Bose–Bose mixture on the body-centred cubic lattice at filling 1/2 + 1/2

Each site of the infinite body-centred cubic lattice holds any number of bosons a and b, with n = n_a + n_b. A site has 8 neighbours.
H = −Σ_⟨ij⟩ K_ij + Σ u_i, with K_ij = a_i†a_j + b_i†b_j + h.c. and u = 3n_a(n_a − 1) + 6n_b(n_b − 1) − 3n_a n_b.
Bound e, the lowest energy per site at mean density ⟨n_a⟩ = 1/2 and ⟨n_b⟩ = 1/2.

Bounds are rounded outwards (lower ones down, upper ones up), and the tail's coefficients down. Gaps come from the printed numbers.

Anderson's bound writes H as a sum of overlapping cluster Hamiltonians h, each at least its lowest level. A chemical potential handles the density: replacing u by v = u + 7n_a + 6n_b shifts e by 6.5. Each h conserves N = Σ n, so small N can be diagonalized (levels at or near the minimum are rounded down, to certified floors). For the tail of large N, h is bounded by a sum of one-site floors, since ±K_ij ≤ n_i + n_j, and minimizing over the composition gives u ≥ (21/16)n² − 3n_a − 6n_b. Of the coefficients of n_a and n_b, the lower is used for n.
A bond has h = −K₁₂ + (1/8)(v₁ + v₂). On |a, b⟩, |ab, 0⟩ (symmetrized) it is [13/8, −2; −2, 5/4]. For N = 0…5 the lowest levels, with their (N_a, N_b), are 0, −0.25 (0, 1), −0.5713 (1, 1), −0.548 (2, 1), −0.56 (2, 2), −0.366 (3, 2), and none is below 0.161 from there to N = 11. For whole n the floor is 0.16406n² − n ≥ n − 6.09384 on each end, so h ≥ N − 12.188, which is at least −0.188 from N = 12 on. So e ≥ −6.5 + 4 × (−0.5713) ≥ −8.786.

Trial states bound e from above. The best Gutzwiller product of one-site states that was found has probabilities P(0), P(1), … ≈ 0.338, 0.394, 0.206, 0.053, 0.008, 0.001, <0.001, … with |⟨a⟩| = 0.69 and |⟨b⟩| = 0.67. From its unrounded amplitudes, on-site energy 0.177 and hopping −7.493 give e ≤ −7.316. Products of clusters of 2 sites, holding 1/8 of the bonds, give −7.321.

In the table, a cluster's bonds first have equal weights within a class, each with its share of its ends. Then each u, n_a, n_b and bond gets its own weight. The chemical potential is optimized for every entry. Sectors up to the listed N are certified one by one, on symmetric states, which hold the lowest level by Perron–Frobenius. Gaps from the reweighted bounds to −7.321 are relative to T = 7.49, the size of the hopping energy in the cluster product.
clusters | sites | N ≤ | states in the largest sector | e ≥ (equal) | e ≥ (reweighted) | gap | seconds
bonds | 2 | 18 | 50 | −8.786 | −8.786 | 20% | 0.4
pairs of adjacent bonds | 3 | 19 | 1830 | −8.134 | −8.127 | 11% | 5

For the pairs of adjacent bonds, leaving the weights of n or of u unoptimized gives −8.131 or −8.133. With all weights free, also making equivalent sites agree on every P(n) up to n = 4 gives −8.122. At the reweighted optimum (−8.127) the 3-site cluster has N = 2 and 4 with weights 0.50 and 0.50, and P(n) ≈ 0.314, 0.414, 0.232, 0.037, 0.003, <0.001, … on a site of degree 2, against 0.338, 0.394, 0.206, 0.053, 0.008, 0.001, <0.001, … in the cluster product. Thus −8.122 ≤ e ≤ −7.321.

With the hopping scaled by s, using reweighted bonds:
s | e ≥ | Gutzwiller e ≤
1/4 | −2.887 | −2.144
1/2 | −4.820 | −3.708
3/4 | −6.797 | −5.469
5/4 | −10.779 | −9.208
3/2 | −12.774 | −11.127
2 | −16.768 | −15.012
As e is concave in s, the true hopping energy at s = 1 is at least (−16.768 + 7.321)/1 = −9.447 and at most (−7.321 + 2.887)/0.75 = −5.912.